Local-energy lower bounds in the S sector of (p̄, K⁻, ⁷Li)

Particle 1 is an antiproton of mass 1.901, 2 is a kaon of mass 1, and 3 is a ⁷Li nucleus of mass 13.23, idealized as nonrelativistic point charges in continuous space. With ħ, e and the kaon's mass set to 1,
H = p₁²/3.802 + p₂²/2 + p₃²/26.46 − 3/r₁ − 3/r₂ + 1/r₁₂,
where r₁ and r₂ are measured from particle 3 and p₃ = −p₁ − p₂.
The S sector has L = 0 and even parity. Its continuum starts at E∞ = −7.47974588…, the 1s energy of (p̄, ⁷Li), whose reduced mass is about 1.662. Bound the bottom E₁ of its spectrum from below without knowing any higher level, with gaps relative to the binding energy B = E∞ − E₁.

Bounds and the final range are rounded outwards (lower ends down, upper ends up). Gaps come from the printed numbers.

Barta's inequality. Take φ = exp(−S), which needn't be normalizable. Writing ψ = φf gives ⟨H⟩ = ∫ |φ|² Σᵢ|∇ᵢf|²/(2mᵢ) + ⟨Hφ/φ⟩, so E₁ is at least the infimum of the local energy Hφ/φ = V + Σᵢ(ΔᵢS − |∇ᵢS|²)/(2mᵢ). The poles of the potential V cancel if S's slope in each distance is exactly that pair's reduced mass times its attraction, here 1.6621658 × 3, (1323/1423) × 3 and −(1901/2901) × 1. That gives S₀ ≈ 4.98650r₁ + 2.78918r₂ − 0.655291r₁₂ and, with θᵢ the angle at particle i,
Hφ/φ ≈ −11.991 + 1.719 cos θ₁ + 1.828 cos θ₂ − 1.051 cos θ₃.
This is least on a straight line, since a stationary triangle would need all three cosines' coefficients to share a strict sign. With particle 1, 2 or 3 in the middle it is −12.933, −13.151 or −7.393, so E₁ ≥ −13.16. Dropping the repulsion and p₃² gives −13.0545, which is better. From above, 140 Hylleraas terms give E₁ ≤ −9.6666, which sets the scale B ≈ 2.187.

Cubic corrections. Take S = S₀ + P/(ℓ² + r₁² + r₂²) with ℓ = 0.9, where the cubic P leaves those slopes unchanged wherever two particles meet. Hφ/φ is concave in P, so the best P solves a convex problem. Its terms were dropped one at a time, always the one least missed on a sample of triangles. The table admits them in the reverse order, and gives the best bound so far:
term added | E₁ ≥ | gap/B
r₁₂² | −13.16 | 1.6
r₁³ | −13 | 1.5
r₂³ | −11.46 | 0.82
r₂(r₁² − r₁₂²) | −11.09 | 0.65
r₁(r₂² − r₁₂²) | −10.94 | 0.58
r₁₂³ | −10.91 | 0.57
[r₁r₂(r₁ + r₂ − r₁₂) + r₁₂(r₁² + r₂²)/2] | −10.562 | 0.41
r₁² | −10.545 | 0.40
r₂² | −10.509 | 0.39
r₁₂(r₁² − r₂²) | −10.506 | 0.38
With all the terms, ℓ = 0.2 gives −10.82, ℓ = 0.4 gives −10.619 and ℓ = 2 gives −10.73.

Certificates. Clearing denominators turns Hφ/φ − E into a polynomial of degree 11, and its Bernstein coefficients are checked to be nonnegative on boxes of size and shape that cover all triangles, however large. With P's coefficients rounded, which can cost a little,
P = 0.63r₁₂² − 1.4r₁³ − 1.2r₂³ proves E₁ ≥ −11.52;
P = 0.51r₁₂² − 0.91r₁³ − 0.59r₂³ − 0.32r₂(r₁² − r₁₂²) proves E₁ ≥ −11.09;
P = 0.51r₁₂² − 1.3r₁³ − 0.95r₂³ − 0.45r₁₂³ − 0.55r₁(r₂² − r₁₂²) − 0.72r₂(r₁² − r₁₂²) + 0.83[r₁r₂(r₁ + r₂ − r₁₂) + r₁₂(r₁² + r₂²)/2] proves E₁ ≥ −10.581. On a few triangles, the local energy of S₀ compares as follows with that for the last P, whose three parts use the unrounded slopes:
r₁, r₂, r₁₂ | Hφ/φ for S₀ | S's three slopes | V | terms linear in S | quadratic term | Hφ/φ
0.3, 0.6, 0.3 | −12.93 | 4.84, 2.25, −0.195 | −11.67 | 12.78 | −10.68 | −9.57
0.3, 0.6, 0.6 | −10.22 | 4.81, 2.30, 0.0429 | −13.33 | 13.28 | −10.13 | −10.18
0.3, 1.5, 1.8 | −7.39 | 5.04, 1.81, 0.152 | −11.444 | 11.242 | −9.403 | −9.605
0.6, 0.3, 0.3 | −13.15 | 4.16, 2.76, −0.219 | −11.66667 | 13.02121 | −10.33557 | −8.98103
0.6, 3, 3 | −10.13 | 5.06, 1.73, 0.155 | −5.667 | 5.662 | −9.696 | −9.701
1.2, 1.5, 0.3 | −12.93 | 4.47, 2.29, −0.374 | −1.17 | 2.08 | −9.71 | −8.80
1.5, 0.6, 1.2 | −11.66 | 3.55, 2.97, 0.115 | −6.167 | 6.745 | −9.138 | −8.560
1.8, 2.4, 3 | −9.50 | 4.30, 2.19, 0.0957 | −2.5833 | 2.0050 | −8.4434 | −9.0217

What holds the cubic bound down at ℓ = 0.9. The dual optimum (uncertified) is a distribution over the triangles where Hφ/φ is least. Each row merges nearby triangles and shows the heaviest:
weight | r₁, r₂, r₁₂
53% | 0.433, 0.666, 0.936
12% | 0.094, 0.429, 0.335 (flat)
12% | 0.066, 0.452, 0.386 (flat)
10% | 0.355, ≈ 0, 0.355 (flat)
8% | infinitely large, as 1.00 : 0.40 : 0.60 (flat)
3% | infinitely large, as 0.10 : 1.00 : 0.90 (flat)
2% | all others

Higher degrees. Take S = S₀ + P/(ℓ² + r₁² + r₂²)ⁿ, with P of degree 2n + 1 and ℓ from a coarse scan:
n | coefficients | ℓ | E₁ ≥ | gap/B | seconds
1 | 10 | 0.9 | −10.506 | 0.38 | 2
2 | 40 | 0.6 | −9.788 | 0.056 | 10
3 | 98 | 0.4 | −9.6904 | 0.011 | 60
So −9.6904 ≤ E₁ ≤ −9.6666. The binding energy lies between 2.1868 and 2.2107.